Free energy of the spin-½ XXZ model on the NbO net at T = 12

The infinite NbO net has sites A, B and C in each cell (x,y,z). The bonds are A–B, A–B(−1,−1,0), A–C, A–C(−1,0,−1), B–C(0,1,0), B–C(0,0,−1) and their translates, where a bare letter means cell 0. Each site has Pauli matrices X, Y, Z, and H is the sum of XᵢXⱼ + YᵢYⱼ + 4 ZᵢZⱼ over bonds. Bound f = −T ln tr e^(−H/T) per site.

Bounds are rounded outwards (lower ones down, upper ones up). Gaps and their scale Δ come from the printed numbers, and Δ is rounded up.

Cover the lattice with copies of a tile of N sites. The product of their Gibbs states gives Nf ≤ −T ln tr e^(−H_tile/T) + ⟨cut bonds⟩ (Gibbs–Bogoliubov). For a lower bound, put bonds related by H's symmetries in one class, and divide each coupling in the tile by the share of its class that the tiles keep. H is then the mean of that tiling's symmetric images, and as f is concave in H, Nf is at least the scaled tile's free energy.

The tile 1 = A, 2 = B, 3 = C has these levels, with Sᶻ = ΣZᵢ/2.
Sᶻ = ±1/2: on ↑↑↓, ↑↓↑, ↓↑↑, [0, 0, 2; 0, 0, 2; 2, 2, −8] gives −4 − 2√6, 0, −4 + 2√6
Sᶻ = ±3/2: 8
The trace is 2e^(0.7416) + 2 + 2e^(−0.075) + 2e^(−2/3) ≈ 9.081, and the cut bonds average zero, so f ≤ −8.8247. Scaling 1–2, 1–3 by 3 makes the trace 2e^(2.224745) + 2 + 2e^(−0.22474) + 2e^(−2) ≈ 22.3704, so f ≥ −12.4310.

The tile 1 = C(0,0,−1), 2 = B(0,−1,0), 3 = A, 4 = B, 5 = C, 6 = A(1,0,0), repeated by (2,0,0), (1,1,0) and (1,0,1), has these levels.
Sᶻ = 0: −25.773, −25.148, −12, −10.634, −1 − √89 (×2), −10 (×2), 1 − √57 (×2), −6 (×2), −4, −3.522, 8.407, −1 + √89 (×2), 1 + √57 (×2), 8.670
Sᶻ = ±1: −14.032, −10.936 (×2), −2√19 (×2), −8, −5.318 (×2), −3.023, 8, 8.254 (×2), 2√19 (×2), 9.054
Sᶻ = ±2: on ↑↑↑↑↑↓, ↑↑↑↑↓↑, ↑↑↑↓↑↑, ↑↑↓↑↑↑, ↑↓↑↑↑↑, ↓↑↑↑↑↑, [8, 0, 0, 0, 2, 2; 0, 8, 0, 2, 2, 0; 0, 0, 8, 2, 0, 2; 0, 2, 2, 8, 0, 0; 2, 2, 0, 0, 8, 0; 2, 0, 2, 0, 0, 8] gives 4, 6 (×2), 10 (×2), 12
Sᶻ = ±3: 24
With them unrounded, the trace is e^(2.15) + e^(2.10) + 2e^(1.17) + e^(1) + 4e^(0.91) + … ≈ 93.53, so f ≤ −9.0765. Scaling 1–4, 3–4, 2–5, 3–5, 1–6, 2–6 by 2 makes the trace e^(4.30) + e^(4.19) + 2e^(2.34) + e^(2) + 4e^(1.82) + … ≈ 280.99, so f ≥ −11.2767.

These are the bounds from the most compact tiles found, with times that leave out that search.
N | bonds kept | f ≥ | f ≤ | time
3 | 2 of 6 | −12.4310 | −8.8247 | 0.02 s
6 | 6 of 12 | −11.2767 | −9.0765 | 0.03 s
9 | 10 of 18 | −10.9950 | −9.1590 | 0.09 s
12 | 14 of 24 | −10.8729 | −9.2002 | 3 s

Now order the sites by z, then y, then x, then letter. Give each a shield, a few earlier sites, and let h be its bonds to earlier sites. By strong subadditivity, f is at least the mean over sites of ⟨h⟩ − T[S(site and shield) − S(shield)]. Each term alone is at least −T ln λmax(R), where R is e^(−h/T) traced over the site.
A has the earlier neighbours B(−1,−1,0), C(−1,0,−1), and R has eigenvalues 2.000, 2.071, 2.5052 (×2). Its shield then grows by B(0,−1,0), C(0,0,−1), C(0,1,−1).
B has the earlier neighbours A, C(0,0,−1), and R has eigenvalues 2.000, 2.071, 2.5052 (×2). Its shield then grows by C(0,1,−1), C(1,1,−1), B(−1,0,0).
C has the earlier neighbours A, B(0,−1,0), and R has eigenvalues 2.000, 2.071, 2.5052 (×2). Its shield then grows by C(−1,0,0), C(0,−1,0), C(−1,−1,0).
So −4 ln(2.5052 × 2.5052 × 2.5052) gives f ≥ −11.03. The Markov entropy decomposition instead minimizes that mean over density matrices that agree wherever their images under H's symmetries overlap, with shields grown to k sites. Its gap to the best tiling's f ≤ −9.2002 is given relative to Δ = 1.73, the most that the best lower bound lets f lie below −T ln 2.
k | unknown averages | f ≥ | gap/Δ | time
2 | 4 | −10.8984 | 98% | 0.2 s
3 | 32 | −10.2597 | 61% | 0.5 s
4 | 122 | −10.0907 | 51% | 2 s
5 | 566 | −10.0455 | 49% | 9 s

These are some uncertified averages in the density matrices that attain those bounds, with a dash where none of them holds the sites.
average | k = 2 | k = 3 | k = 5
⟨XX⟩ on A, B | −0.057 | −0.072 | −0.076
⟨ZZ⟩ on A, B | −0.580 | −0.503 | −0.456
⟨ZZ⟩ on A, B(0,−1,0) | 0.980 | 0.495 | 0.353
⟨ZZ⟩ on B(−1,−1,0), B(0,−1,0) | – | −0.494 | −0.422
⟨ZZ⟩ on C(−1,0,−1), B(0,−1,0) | – | −0.950 | −0.416
⟨ZZ⟩ on B(0,−1,0), C(−1,0,0) | – | 0.948 | 0.877

With translations as the only lattice symmetry, k = 4 gives −10.2337. For comparison, the high-temperature series −T ln 2 − 18T⁻¹ − 8T⁻² + 109T⁻³ is no bound. It is set beside the bounds on f here.
T | k = 4 ≥ | tiles ≤ | series
48 | −33.651 | −33.491 | −33.649
24 | −17.418 | −17.077 | −17.392
12 | −10.091 | −9.200 | −9.810
6 | −8.263 | −5.883 | −6.876
3 | −8.257 | −5.076 | −4.931